A ladder of bounds on the lowest ¹Σ⁺, ³Σ⁺ and ³Π levels of He₂H³⁺ (line with spacings R and 2R, R = 1.25 bohr)

Two electrons move in the continuum around fixed nuclei: H, He(1) and He(2) lie on a line in that order, with spacings R and 2R, where R = 1.25. In atomic units Ĥ = h₁ + h₂ + 1/r₁₂, with h = −∇²/2 − 1/r_H − 2/r_He(1) − 2/r_He(2). Energies omit the nuclear repulsion, 2/1.25 + 4/2.5 + 2/3.75 ≈ 3.733. The point group is C∞v, of whose rotations about the z axis only multiples of 45° are used to sort the states. In each of the sectors ¹Σ⁺ (totally symmetric), ³Σ⁺ and ³Π (transforming like x), the levels are E₀ ≤ E₁ ≤ …, with each multiplet counted once. Enclose E₀.

Bounds are rounded outwards (lower ones and ρ down, upper ones up). Percentage gaps come from the printed numbers.

The simplest bound unites the centres. With the hydrogen-like g_A = −∇²/2 − 5/r_A, h = (1/5)g_H + (2/5)g_He(1) + (2/5)g_He(2), so dropping the repulsion and filling each g's shells gives at least −25 for singlets (1s²) and −15.625 for triplets (1s 2s). The states of h below −0.661 are counted by the eigenvalues above 1 of its Birman–Schwinger kernel. Expanding that in 1950 Sturmians, with a bound on the rest, shows that eigenvalue number 26 is at most 0.975, so there are only 25: 9×σ + 5×π + 2×δ + φ. Gaussian orbitals |i⟩ approximate those, and 5×σ + 2×π more allow for correlation. Bounds on their residuals prove h ≥ Σ eᵢ|i⟩⟨i| − 0.661(1 − P), where P projects on all 34. These are the main ones used below, with their radius about the centre of charge, their mean inverse distance from each kind of centre (which shows where they sit) and their e:

orbital | √⟨r²⟩ | ⟨1/r_H⟩ | ⟨1/r_He(1)⟩ | ⟨1/r_He(2)⟩ | e
1σ | 1.18 | 0.85 | 1.98 | 0.42 | −3.616
2σ | 1.86 | 0.30 | 0.46 | 1.95 | −3.072
3σ | 2.09 | 1.15 | 0.80 | 0.42 | −1.997
1π | 2.02 | 0.49 | 0.64 | 0.42 | −1.704
4σ | 2.3 | 0.46 | 0.74 | 0.52 | −1.545
2π | 2.6 | 0.40 | 0.44 | 0.52 | −1.310
3π | 3.9 | 0.32 | 0.37 | 0.28 | −0.936

¹Σ⁺ has 14·15/2 (σ⊗σ) + 7·8/2 (π⊗π) + 2·3/2 (δ⊗δ) + 1·2/2 (φ⊗φ) = 137 configurations. ³Σ⁺ has 14·13/2 (σ⊗σ) + 7·6/2 (π⊗π) + 2·1/2 (δ⊗δ) = 113 configurations. ³Π has 14·7 (σ⊗π) + 7·2 (π⊗δ) + 2·1 (δ⊗φ) = 114 configurations. Without repulsion a configuration has its bare energy, the sum of its e. A state with an electron outside P is only known to lie above −3.616 − 0.661 = −4.277, a ceiling on every bound from these orbitals. Bazley's projection restores part of the repulsion: by Cauchy–Schwarz, 1/r₁₂ is at least the operator that is (Q r₁₂ Q)⁻¹ on a set Q of configurations and 0 elsewhere, so that replacement lowers every level.

Alone in Q, a configuration is lifted by 1/⟨r₁₂⟩, which is less than its true ⟨1/r₁₂⟩, while the others stay at their bare energies. The lowest few are:

sector | configuration | bare | ⟨r₁₂⟩ | bare + 1/⟨r₁₂⟩ | ⟨1/r₁₂⟩
¹Σ⁺ | (1σ)² | −3.616 − 3.616 = −7.232 | 1.118 | −6.34 | 1.24
¹Σ⁺ | 1σ 2σ | −3.616 − 3.072 = −6.688 | 2.523 | −6.29 | 0.483
¹Σ⁺ | (2σ)² | −3.072 − 3.072 = −6.144 | 1.198 | −5.31 | 1.21
¹Σ⁺ | 1σ 3σ | −3.616 − 1.997 = −5.613 | 1.623 | −5.00 | 0.844
³Σ⁺ | 1σ 2σ | −3.616 − 3.072 = −6.688 | 2.671 | −6.31 | 0.405
³Σ⁺ | 1σ 3σ | −3.616 − 1.997 = −5.613 | 1.891 | −5.08 | 0.622
³Σ⁺ | 1σ 4σ | −3.616 − 1.545 = −5.161 | 2.354 | −4.74 | 0.496
³Σ⁺ | 2σ 3σ | −3.072 − 1.997 = −5.069 | 3.315 | −4.77 | 0.365
³Π | 1σ 1π | −3.616 − 1.704 = −5.320 | 2.147 | −4.85 | 0.552
³Π | 1σ 2π | −3.616 − 1.310 = −4.926 | 2.831 | −4.57 | 0.418
³Π | 2σ 1π | −3.072 − 1.704 = −4.776 | 2.775 | −4.42 | 0.415
³Π | 1σ 3π | −3.616 − 0.936 = −4.552 | 3.677 | −4.28 | 0.342

With Q made of all configurations of the lowest orbitals (60 s in all), each sector's first two levels are bounded as follows:

orbitals | size of Q in ¹Σ⁺ | E₀ ≥ | E₁ ≥ | size of Q in ³Σ⁺ | E₀ ≥ | E₁ ≥ | size of Q in ³Π | E₀ ≥ | E₁ ≥
1 | 1 | −6.688 | −6.338 | 0 | −6.688 | −5.613 | 0 | −5.320 | −4.926
2 | 3 | −6.399 | −6.190 | 1 | −6.314 | −5.613 | 0 | −5.320 | −4.926
3 | 6 | −6.387 | −6.184 | 3 | −6.305 | −5.161 | 0 | −5.320 | −4.926
5 | 7 | −6.384 | −6.182 | 3 | −6.305 | −5.161 | 3 | −4.926 | −4.853
8 | 13 | −6.379 | −6.152 | 7 | −6.304 | −5.074 | 8 | −4.850 | −4.554
12 | 25 | −6.377 | −6.146 | 16 | −6.299 | −5.071 | 14 | −4.848 | −4.554
18 | 47 | −6.373 | −6.140 | 34 | −6.299 | −5.061 | 36 | −4.839 | −4.550
25 | 64 | −6.373 | −6.137 | 47 | −6.298 | −5.060 | 57 | −4.838 | −4.543
29 | 91 | −6.365 | −6.124 | 71 | −6.296 | −5.045 | 80 | −4.831 | −4.541
34 | 137 | −6.354 | −6.085 | 113 | −6.293 | −5.039 | 114 | −4.828 | −4.535

For a normalized ψ of K symmetrized correlated Gaussians, λ = ⟨Ĥ⟩ is an upper bound and r = (Ĥ − λ)ψ is the residual. If λ < ρ ≤ E₁, then (Ĥ − E₀)(Ĥ − ρ) ≥ 0, which gives Temple's E₀ ≥ λ − ‖r‖²/(ρ − λ). Even with half its kinetic energy, h is certified to stay above −6.3. So with T the electrons' kinetic energy and any s > 0, Ĥ + c ≥ (T + s)/2 for c = 12.6 + s/2. Dividing the product by Ĥ + c discounts the residual's short wavelengths, and gives the weighted bound E₀ ≥ λ − μ(ρ + c)/(ρ − λ) for a certified μ ≥ 2⟨r|(T + s)⁻¹|r⟩. Both norms are rounded up far enough to cover the rounding of λ.

¹Σ⁺ has ρ = −6.085, s = 2 and c = 13.6:

K | λ | ‖r‖² | μ | Temple's bound | weighted bound | seconds
4 | −6.206 | 8.05 | 0.202 | −72.8 | −18.752 | 0.05
8 | −6.288 | 6.16 | 0.0944 | −36.7 | −9.783 | 0.1
16 | −6.325 | 3.55 | 0.0264 | −21.2 | −7.152 | 0.3
32 | −6.335 | 2.05 | 0.00570 | −14.54 | −6.507 | 0.6
64 | −6.3375 | 0.889 | 0.000775 | −9.86 | −6.3606 | 1.5
128 | −6.33784 | 0.368 | 6.64×10⁻⁵ | −7.80 | −6.33982 | 5.2
256 | −6.337863 | 0.122 | 6.22×10⁻⁶ | −6.821 | −6.338048 | 22

In the last row ρ − λ = 0.252863, so the weighted bound subtracts 6.22×10⁻⁶·7.515/0.252863 ≤ 0.000185.

³Σ⁺ has ρ = −5.039, s = 2 and c = 13.6:

K | λ | ‖r‖² | μ | Temple's bound | weighted bound | seconds
4 | −6.190 | 7.93 | 0.185 | −13.08 | −7.567 | 0.05
8 | −6.263 | 5.43 | 0.0504 | −10.70 | −6.616 | 0.1
16 | −6.2824 | 3.19 | 0.0113 | −8.85 | −6.3603 | 0.3
32 | −6.2863 | 1.38 | 0.00191 | −7.40 | −6.2995 | 0.6
64 | −6.28702 | 0.590 | 0.000196 | −6.760 | −6.28837 | 1.7
128 | −6.287097 | 0.202 | 1.69×10⁻⁵ | −6.449 | −6.287213 | 6.3
256 | −6.2871034 | 0.0869 | 1.61×10⁻⁶ | −6.3568 | −6.2871145 | 23

In the last row ρ − λ = 1.2481034, so the weighted bound subtracts 1.61×10⁻⁶·8.561/1.2481034 ≤ 0.0000111.

³Π has ρ = −4.535, s = 5 and c = 15.1 (its Gaussians also reach ³Φ, which Bazley's bound puts above −4.277):

K | λ | ‖r‖² | μ | Temple's bound | weighted bound | seconds
4 | −4.736 | 3.26 | 0.0655 | −21.0 | −8.179 | 0.09
8 | −4.790 | 2.33 | 0.0319 | −13.93 | −6.112 | 0.2
16 | −4.808 | 1.71 | 0.0105 | −11.08 | −5.215 | 0.5
32 | −4.8144 | 1.01 | 0.00249 | −8.43 | −4.9086 | 1.1
64 | −4.8156 | 0.514 | 0.000507 | −6.65 | −4.8347 | 2.9
128 | −4.81582 | 0.186 | 9.25×10⁻⁵ | −5.479 | −4.81931 | 9.9
256 | −4.815861 | 0.0834 | 2.23×10⁻⁵ | −5.113 | −4.816700 | 32

In the last row ρ − λ = 0.280861, so the weighted bound subtracts 2.23×10⁻⁵·10.565/0.280861 ≤ 0.000839.

Here are the lower bounds together. In brackets is each one's gap to the best upper bound, relative to the ionization energy (the ion's ground energy, from a separate trial function, less this level's upper bound: −3.613 + 6.337 = 2.724 for ¹Σ⁺, −3.613 + 6.287 = 2.674 for ³Σ⁺, −3.613 + 4.815 = 1.202 for ³Π).

method | ¹Σ⁺ | ³Σ⁺ | ³Π
united centres | −25 (685%) | −15.625 (349%) | −15.625 (899%)
bare | −7.232 (33%) | −6.688 (15%) | −5.320 (42%)
Bazley, one configuration | −6.688 (13%) | −6.314 (1.0%) | −4.926 (9.2%)
Bazley, 34 orbitals | −6.354 (0.59%) | −6.293 (0.22%) | −4.828 (1.0%)
Temple | −6.821 (18%) | −6.3568 (2.6%) | −5.113 (25%)
weighted | −6.338048 (0.0068%) | −6.2871145 (0.00042%) | −4.816700 (0.070%)
E₀ ∈ | [−6.338048, −6.337863] | [−6.2871145, −6.2871034] | [−4.816700, −4.815861]

³Σ⁺ − ¹Σ⁺ is in [0.0507485, 0.0509446], and the first row whose bound on ³Σ⁺ proves that order is "Bazley, one configuration". ³Π − ¹Σ⁺ is in [1.521163, 1.522187], and the first row whose bound on ³Π proves that order is "bare". Adding at least 3.733 for the centres puts ¹Σ⁺ above −2.606, at least 1.394 above separated ground-state He⁺ + He⁺ + H⁺ (−2 − 2 = −4). Adding at least 3.733 for the centres puts ³Σ⁺ above −2.555, at least 1.445 above separated ground-state He⁺ + He⁺ + H⁺. The lowest triplet is ³Σ⁺, as the same methods give ³Π ≥ −4.816700, ³Δ ≥ −4.327 and at least −4.277 in every other sector. The last trial functions have these means, which are not bounds (Σ runs over the electrons, and equivalent centres are averaged):

state | kinetic energy | r₁₂ | 1/r₁₂ | Σ1/r_H | Σ1/r_He(1) | Σ1/r_He(2)
¹Σ⁺ | 3.710 | 2.50 | 0.488 | 1.224 | 2.541 | 2.115
³Σ⁺ | 4.061 | 2.75 | 0.390 | 1.168 | 2.405 | 2.381
³Π | 2.618 | 2.60 | 0.450 | 1.239 | 2.430 | 0.892